Moment hierarchy for the spin-1 Heisenberg model on a bond-depleted body-centred cubic lattice, J = (1, 0.5)

Spins 1 sit on an infinite body-centred cubic lattice with 1/2 of its bonds removed. Its 3D cell has four sites (A1, A2, B1, B2), and B1(1,1,1) is B1 shifted by (1,1,1) cells. Each cell's eight bonds form two symmetry classes:
class 1, J₁ = 1: A1–B1, A1–B1(1,1,1), A2–B2, A2–B2(0,−1,0) (making chains)
class 2, J₂ = 0.5: A1–A2, A1–A2(0,1,0), A1–A2(0,0,−1), A1–A2(1,1,0) (making a connected net)
H = Σ J Sᵢ·Sⱼ counts each bond once, with ħ = 1. Bound the ground-state energy per site, e.

Bounds and proved ranges are rounded outwards (lower ends down, upper ends up), and a tiny safety margin can shift even round values. Gaps and percentages come from the printed numbers.

Let c₁, c₂ be the means of ⟨S·S⟩ over each class. Then e = c₁ + 0.5 c₂. Squares give a first bound. Their four-spin terms cancel by S×S = iS, and an unbonded pair is given its extreme S·S.
Let S be A1's spin, and L₁ the sum over B1, B1(1,1,1) and L₂ the sum over A2, A2(0,1,0), A2(0,0,−1), A2(1,1,0). For U = −3.69 S − L₁ − 0.22 L₂ + iS×(L₁ + 0.22 L₂) and V = 3.69 + S·(L₁ + 0.22 L₂),
  0 ≤ U†·U + V² = 40.8483 + 19.14 S·L₁ + 4.7256 S·L₂ + 3L₁² + 1.32 L₁·L₂ + 0.1452 L₂².
On average S·L₁ = 2c₁, S·L₂ = 4c₂, L₁² ≤ 6, L₁·L₂ ≤ 8 and L₂² ≤ 20, so 38.28 c₁ + 18.9024 c₂ ≥ −72.3123.
Multiplying by 0.02612 gives e ≥ −1.8888 + R, with the remainder R = 0.00013 c₁ + 0.00627 c₂ (rounded away from zero). Since c₁ ≥ −2 and c₂ ≥ −2, R ≥ −0.0128. So e ≥ −1.9016.

Any state bounds e from above. These repeat a unit along the given cell vectors, perhaps with commuting or disjoint gates on top, so that interval arithmetic can evaluate them on the infinite lattice.
optimized unit | repeated by | e ≤
four unentangled spins | (1,0,0) (0,1,0) (0,0,1) | −1.5 + 10⁻⁶
four spins with 8 commuting gates exp(−iθSᶻSᶻ), one a bond, in local axes | (1,0,0) (0,1,0) (0,0,1) | −1.7160
two 10-site clusters | (2,3,1) (1,0,0) (0,1,2) | −1.6845
two 10-site clusters joined by three 3-site gates | (1,1,2) (1,0,−1) (0,2,1) | −1.7078

The matrix ⟨P†Q⟩ over any list of operators is positive semidefinite in every state. A ground state averaged over symmetries keeps its energy, so entries can be equated under translations and 8 point operations, and many vanish or coincide by spin symmetries and time reversal. Optimizing over the remaining entries, or moments, is a semidefinite program, whose dual certificate is verified in interval arithmetic. Lists are centred on A1 and B1, with 1 included, and reach is the sum of an operator's sites' distances from the centre, in bonds. For example, with A1, B1, A2 as sites 0 to 2, the matrix's real part, summed over components, includes
P \ Q | S₀ | S₁ | S₂ | iS₀×S₁ | iS₀×S₂
S₀ | 2 | c₁ | c₂ | −c₁ | −c₂
S₁ | c₁ | 2 | ⟨S₁·S₂⟩ | c₁ | 0
S₂ | c₂ | ⟨S₁·S₂⟩ | 2 | 0 | c₂
iS₀×S₁ | −c₁ | c₁ | 0 | 4 − c₁ − ⟨(S₀·S₁)²⟩ | 2⟨S₁·S₂⟩ − Re⟨(S₀·S₁)(S₀·S₂)⟩
iS₀×S₂ | −c₂ | 0 | c₂ | 2⟨S₁·S₂⟩ − Re⟨(S₀·S₁)(S₀·S₂)⟩ | 4 − c₂ − ⟨(S₀·S₂)²⟩

rung | operators added (how many at each centre) | moments | e ≥ | relative gap to −1.7160 | uncertified c₁, c₂ | seconds
1 | Sᵢ to reach 1 (7+3) | 9 | −3.0001 | 75% | −2.00, −2.00 | <0.1
2 | Sᵢ to reach 2 (26+12) | 46 | −3.0001 | 75% | −2.00, −2.00 | <0.1
3 | Sᵢ·Sⱼ on bonds to reach 3 (28+12) | 120 | −3.0001 | 75% | −2.00, −2.00 | <0.1
4 | Sᵢ×Sⱼ on bonds to reach 3 (28+12) | 247 | −1.8568 | 8.2% | −1.35, −1.01 | 0.1
5 | rank-2 SᵢSⱼ on bonds to reach 3 (28+12) | 247 | −1.8560 | 8.2% | −1.35, −1.01 | 0.1
6 | products of spins two steps apart to reach 2 (102+30) | 962 | −1.7899 | 4.3% | −1.33, −0.93 | 0.7
7 | three-spin products to reach 2 (60+4) | 1056 | −1.7869 | 4.1% | −1.32, −0.93 | 1
8 | Sᵢ to reach 4 (143+99); three-spin products to reach 3 (148+44) | 4181 | −1.7727 | 3.3% | −1.31, −0.93 | 37
Rank 2 is the symmetric traceless part of the tensor product, and pairs two steps apart get all three products. Three-spin products live on connected triples, as Sᵢ(Sⱼ·Sₖ) and Sᵢ·(Sⱼ×Sₖ). The levels of a two-arm star require 2c₁ ≥ −3, but rungs 1, 2 and 3 have −4.00, −4.00 and −4.00. Rung 4 has −2.70. Here and below, a list inherits the bound of any list that it contains, where that is higher than its own solve gave.

Starting from rung 7's −1.7869, each group of operators is either dropped or extended by one shell, and the extensions' gains were used to choose rung 8:
operators | e ≥ if dropped | next reach (how many) | moments | e ≥ if extended
Sᵢ | −1.8502 | 3 (68+42) | 1413 | −1.7799
Sᵢ·Sⱼ on bonds | −1.7962 | 5 (92+48) | 1628 | −1.7865
Sᵢ×Sⱼ on bonds | −1.8400 | 5 (92+48) | 2188 | −1.7818
rank-2 SᵢSⱼ on bonds | −1.7869 | 5 (92+48) | 2760 | −1.7869
products of spins two steps apart | −1.8119 | not run | – | –
three-spin products | −1.7899 | 3 (148+44) | 1810 | −1.7819
Dropping Sᵢ costs most, 0.0633 or 89% of that rung's gap. Of the extensions that were run, that of Sᵢ gains most, 0.007 or 9.9% of that rung's gap.

Rung 8 raises the −1.9016 worked out above to −1.7727, with a separate certificate that isn't printed. So −1.7727 ≤ e ≤ −1.7160, which is 0.2160 to 0.2727 below the unentangled state's −1.5. Quantum Monte Carlo on 864 sites at temperature 1/20 gives an uncertified −1.7496 ± 0.0004, 41% of the way from the lower bound to the upper. Minimizing and maximizing a mean under rung 7 and e ≤ −1.7160 bounds it too.
symmetry-averaged mean | rung 8, uncertified | best trial state | proved range
c₁ | −1.308 | −1.234 | −1.415 to −1.162
c₂ | −0.930 | −0.964 | −1.108 to −0.603
S·S on A1–B2 (2 steps) | 0.863 | not run | 0.492 to 0.994
S·S on A1–B2(1,0,0) (2 steps) | 0.832 | not run | 0.503 to 0.979
S·S on A1–B1(1,0,0) (3 steps) | −0.806 | not run | −1.154 to −0.002
S·S on A1–A2(1,0,0) (3 steps) | −0.793 | not run | −1.083 to −0.273
S·S on A1–B2(1,0,−1) (4 steps) | 0.805 | not run | not run

At other values of J₂, rung 7 and a state with commuting gates, its repeating unit and angles chosen afresh for each row, give these bounds, beside the rung's uncertified means:
J₂ | e ≥ | e ≤ | relative gap | c₁ | c₂ | S·S on A1–B2
−0.1 | −1.4785 | −1.3551 | 9.1% | −1.43 | 0.48 | −0.50
0.1 | −1.4777 | −1.3567 | 8.9% | −1.43 | −0.47 | 0.46
0.3 | −1.6122 | −1.5287 | 5.5% | −1.37 | −0.80 | 0.76
0.7 | −1.9797 | −1.9132 | 3.5% | −1.28 | −0.99 | 0.91
0.9 | −2.1829 | −2.1171 | 3.1% | −1.25 | −1.03 | 0.94
1.3 | −2.6072 | −2.5379 | 2.7% | −1.20 | −1.08 | 0.96